An acceptor in a cubic valence band under uniaxial strain

The Luttinger parameters are γ₁ = 1, γ₂ = 0.05 and γ₃ = 0.4. With spin-3/2 matrices J, in effective atomic units, H = 0.5625p² − 0.05Σ_a p_a²J_a² − 0.4Σ_(a<b) p_ap_b(J_aJ_b + J_bJ_a) − 0.25J_z² − 1/r. Enclose E, the lowest level with F_z = L_z + J_z ≡ 1/2 mod 4 and even parity, in the 3D continuum.

Bounds, including intermediate ones, are rounded outwards (lower ones down, upper ones up). Gaps and percentages come from the printed numbers.

The bands' inverse masses are 0.9 and 1.1 along [001], and 0.2 and 1.8 along [111]. At p = 0 the states J_z = 3/2, 1/2, −1/2, −3/2 have energies −0.5625, −0.0625, −0.0625 and −0.5625, so the lowest edge is E₀ = −0.5625. The kinetic energy is ½p·Gp for a 12×12 matrix G, whose symmetric choice has eigenvalues −0.2083 (×4), 1.008 (×4), 2.1 (×2) and 2.3 (×2). The momenta commute, so −0.72iε_abc J_c + 0.47iε_abc J_c³ can be added to G_ab for free, which makes them 0.1920 (×4), 0.2043 (×4), 2.29875 (×2) and 2.90875 (×2).

The kinetic energy is at least 0.0955p², and the sector's lowest Coulomb level has n = 1, so E ≥ −1/(2·0.191·1²) − 0.5625 ≥ −3.1804. From above, the trial function e^(−λr) with nℓ, m, spin = 1s, 0, 1/2 has ⟨H⟩ = 0.5λ² − λ − 0.0625, and λ = 1 gives E ≤ −0.5625.

To prove E ≥ ε, show that H − ε has no negative eigenvalue. For a share t of the kinetic energy, write H − ε = [t(p² + λ²)/2 − 1/r] + W. The bracket is diagonal in the Sturmians, which are Coulomb functions with the common exponent λ and ⟨1/r⟩ = 1. Its entries are tλn − 1, with n = radial nodes + ℓ + 1, so only the first few are negative. W is a sum of squares ‖Xψ‖². Projecting each Xψ on a few Sturmians can only lower it, and leaves a finite matrix (Bazley–Fox).

Take t = 0.19, λ = 3.6 and ε = −1.7938, so that W = ½p·(G − 0.19)p + diag(0.0001, 0.5001, 0.5001, 0.0001). Drop the last term, which is positive. Let c₁ to c₈ be ψ's coefficients on (nℓ, m, spin) = (1s, 0, 1/2), (2s, 0, 1/2), (3s, 0, 1/2), (3d, 2, −3/2), (3d, 1, −1/2), (3d, 0, 1/2), (3d, −1, 3/2), (3d, −2, −3/2). The bracket is nonnegative on all others, and on these it gives
  −0.316c₁² + 0.368c₂² + 1.052c₃² + 1.052c₄² + 1.052c₅² + 1.052c₆² + 1.052c₇² + 1.052c₈².
Projected on n ≤ 2, the term in p·(G − t)p adds
  1.094(c₁ − (√3/3)c₃ + (10√3/27)c₄ − (10√6/243)c₆ + 1.140c₇ − (70√3/243)c₈)²
  + 2.009(c₄ − (19√3/47)c₅ + 0.3203c₆ − 0.3982c₇ + 0.1742c₈)²
  + 0.2468(c₅ − 2.239c₆ + 0.5726c₇ + 0.9930c₈)²
  + 0.09392(c₆ − 0.06934c₇ − 0.6808c₈)²
  + 0.04650(c₇ − 0.3804c₈)²
  + 0.009960(c₈)².
The sum has the diagonal 0.778, 0.368, 1.42, 3.51, 2.28, 2.60, 2.92, 1.69. Eliminating c₈ down to c₁ gives the pivots 1.69, 2.68, 2.20, 1.83, 2.57, 1.18, 0.368, 0.017. With no negative pivots, E ≥ −1.7938.

Now every square is projected on n ≤ N + 1 and ℓ ≤ max ℓ + 1. The upper bound is Rayleigh–Ritz's on n ≤ N, with its own λ, and both are checked in interval arithmetic.
N | max ℓ | functions | λ | t | lower | upper | gap/binding | seconds, given λ
1 | 0 | 1 | 3.5 | 0.17 | −1.61 | −0.56 | 2.3 | 0.05
2 | 1 | 2 | 3 | 0.19 | −1.46 | −0.56 | 2.0 | 0.06
3 | 2 | 8 | 3 | 0.15 | −1.24 | −0.939 | 0.67 | 0.06
5 | 4 | 29 | 2.5 | 0.16 | −1.090 | −0.994 | 0.21 | 0.07
7 | 5 | 59 | 3 | 0.1 | −1.051 | −1.000 | 0.11 | 0.08
10 | 6 | 156 | 4 | 0.057 | −1.0246 | −1.0124 | 0.027 | 0.1
14 | 7 | 268 | 5 | 0.036 | −1.0188 | −1.0134 | 0.012 | 0.3
20 | 8 | 640 | 6 | 0.025 | −1.0160 | −1.0147 | 0.0029 | 1
The binding energy obeys 0.4522 ≤ E₀ − E ≤ 0.4535, and relative gaps use its lower end. The earlier lower bounds fall short of the best upper one by 479% (G's least eigenvalue) and 172% (the worked projection).

Keeping only the lowest angular momenta, at N = 14 and the same λ, with t searched afresh:
max ℓ | its weight in ψ at N = 20 (uncertified) | lower | upper
0 | 0.6701 | −1.56 | −0.56
2 | 0.3061 | −1.14 | −0.959
4 | 0.0199 | −1.031 | −1.002

The best Ritz function's moments (uncertified), with the first trial's in brackets, are ⟨1/r⟩ ≈ 1.59 (1.00), ⟨r⟩ ≈ 1.07 (1.50), ⟨p²⟩ ≈ 4.55 (1.00), ⟨J_z⟩ ≈ 0.505 (0.500) and ⟨J_z²⟩ ≈ 0.871 (0.250).

Other levels, bounded the same way:
sector | level | lower | upper | level − E ≥ | ≤
F_z ≡ 3/2 mod 4, even | 1 | −1.3112 | −1.3088 | −0.2965 | −0.2928
F_z ≡ 3/2 mod 4, odd | 1 | −0.74666 | −0.74642 | 0.26804 | 0.26958
F_z ≡ 1/2 mod 4, odd | 1 | −0.73990 | −0.73965 | 0.27480 | 0.27635

Varying the coefficient of J_z²:
coefficient of J_z² | E₀ | binding at least | at most
0 | 0 | 0.8263 | 0.8292
−0.125 | −9/32 | 0.6317 | 0.6352
−0.25 | −0.5625 | 0.4522 | 0.4535
−1 | −2.25 | 0.05839 | 0.05852